Free energy of the hard-core lattice gas on a three-dimensional net with coordination 2 and 7

The infinite net has sites A, B and C in each cell (x,y,z). The bonds are A–A(1,0,0), A–A(0,0,1), A–B, A–C, A–C(−1,0,−1), B–C(0,−1,0), C–C(1,0,0), C–C(0,0,1) and their translates, where a bare letter means cell 0. Each site holds n = 0 or 1 particles. The Boltzmann weight has a factor (1 − nᵢnⱼ) for each bond and (1/3)^nᵢ for each site. Z sums these weights on a box of N sites with free boundaries. Bound p = lim (ln Z)/N, which is −βf per site.

Bounds are rounded outwards (lower ones down, upper ones up). Gaps and percentages come from the printed numbers.

Label sublattices by x + y + z mod 2, and give the states 0, 1 independent probabilities (3/4, 1/4) on A₀, B₁ and C₁; (1, 0) on A₁, B₀ and C₀, which breaks no exclusion. By Gibbs–Bogoliubov, p is at least any state's entropy plus its mean log weight, here 0.2812 + (1/8) ln(1/3), so p ≥ 0.1438.

Order the sites by z, then y, then x, then letter, and write the weight as a product of one factor W per site, which depends on that site and on a few earlier ones, its shield. Summing over the last site turns its W into a number R(shield), and so on backwards, so each site multiplies Z by between min R and max R. Moving a positive factor from some sites in one W to their translates in another leaves p unchanged, and can make R more even. Each site is numbered 0, and its shield 1, 2, … is the first k of its list, but always includes those before the semicolon, with which it interacts.
A: A(−1,0,0), A(0,0,−1), C(−1,0,−1); C(−1,0,0), C(0,0,−1), A(1,0,−1), C(0,−1,0), C(1,0,−1), C(−2,0,0), A(2,0,−1), C(1,−1,0), C(2,0,−1)
B: A, C(0,−1,0);
C: A, C(−1,0,0), C(0,0,−1); C(1,0,−1), A(1,0,−1), C(2,0,−1), C(−1,1,−1), A(0,1,−1), A(2,0,−1), C(−2,0,0), A(−1,0,0), C(0,1,−1)
States that break an exclusion within the shield cannot occur, and are left out.

With nothing moved, only the sites that interact with site 0 matter.
A: W = (1 − n₀n₁)(1 − n₀n₂)(1 − n₀n₃) · (1/3)^n₀, so R(000) = 1 + 1/3 = 4/3, and otherwise R = 1.
B: W = (1 − n₀n₁)(1 − n₀n₂) · (1/3)^n₀, so R(00) = 1 + 1/3 = 4/3, R(01) = R(10) = R(11) = 1.
C: W = (1 − n₀n₁)(1 − n₀n₂)(1 − n₀n₃) · (1/3)^n₀, so R(000) = 1 + 1/3 = 4/3, and otherwise R = 1.
Hence 1 × 1 × 1 ≤ e^(3p) ≤ 4/3 × 4/3 × 4/3, and 0.000 ≤ p ≤ 0.288.

At k = 2, move factors from 1 of B to 0 of A; 2 of B to 0 of C; 1 of C to 0 of A; 2 of C to 0 of C and 3 of C to 0 of C.
A: W = (1 − n₀n₁)(1 − n₀n₂)(1 − n₀n₃) · (1/3)^n₀ · (6/7)^n₀ · (11/12)^n₀, so R(000) = 1 + 11/42 = 53/42, and otherwise R = 1.
B: W = (1 − n₀n₁)(1 − n₀n₂) · (1/3)^n₀ · (7/6)^(n₁ + n₂), so R(00) = 1 + 1/3 = 4/3, R(01) = R(10) = 7/6, R(11) = 49/36.
C: W = (1 − n₀n₁)(1 − n₀n₂)(1 − n₀n₃) · (1/3)^n₀ · (6/7)^n₀ · (12/11)^(−2n₀ + n₁ + n₂ + n₃), so R(000) = 1 + 0.240 = 1.240, R(001) = R(010) = R(100) = 1.091, R(011) = R(101) = R(110) = 1.190, R(111) = 1.298.
Hence, rounding outwards, 1 × 7/6 × 1.090 ≤ e^(3p) ≤ 53/42 × 49/36 × 1.299, and 0.080 ≤ p ≤ 0.268.

Next, arbitrary moved factors are optimized for each side separately, the lower one by a local search. The upper bound is then the Markov entropy decomposition, which replaces the entropy per site by that of a site given its shield. Gaps are relative to Δ ≈ 0.201, the midpoint of the best bounds.
k | shield states | p ≥ | p ≤ | gap/Δ | time
2 | 20 | 0.194 | 0.237 | 21% | 0.06 s
4 | 26 | 0.194 | 0.221 | 13% | 0.09 s
5 | 37 | 0.196 | 0.216 | 10% | 0.09 s
6 | 61 | 0.196 | 0.211 | 7.5% | 0.1 s
8 | 210 | 0.1982 | 0.2022 | 2.0% | 0.1 s
10 | 484 | 0.1988 | 0.2016 | 1.4% | 0.3 s
12 | 883 | 0.1998 | 0.2014 | 0.80% | 0.7 s

The Bethe approximation, 0.1993, lies 0.25% of Δ below the best lower bound. At k = 10, the upper bound is 0.288 with nothing moved, 0.2361 with one-site factors, 0.2023 with pairs, 0.2017 with triples and 0.2016 with four-site factors, as with all factors.

The local distribution that attains the k = 12 upper bound has, uncertified, ⟨nᵢ⟩ = 0.142, against 0.125 in the product state. With the weight (1/3)^(nᵢ) changed to w^(nᵢ), w = 10/33 gives p ≤ 0.1882 and w = 11/30 gives p ≤ 0.2153. As p is convex in ln w, with slope ⟨nᵢ⟩, chords to p ≥ 0.1998 prove 0.121 ≤ ⟨nᵢ⟩ ≤ 0.163, averaged over sites. For the entropy s = p − ⟨nᵢ⟩ ln(1/3) that means 0.332 ≤ s ≤ 0.381, out of ln 2 = 0.693.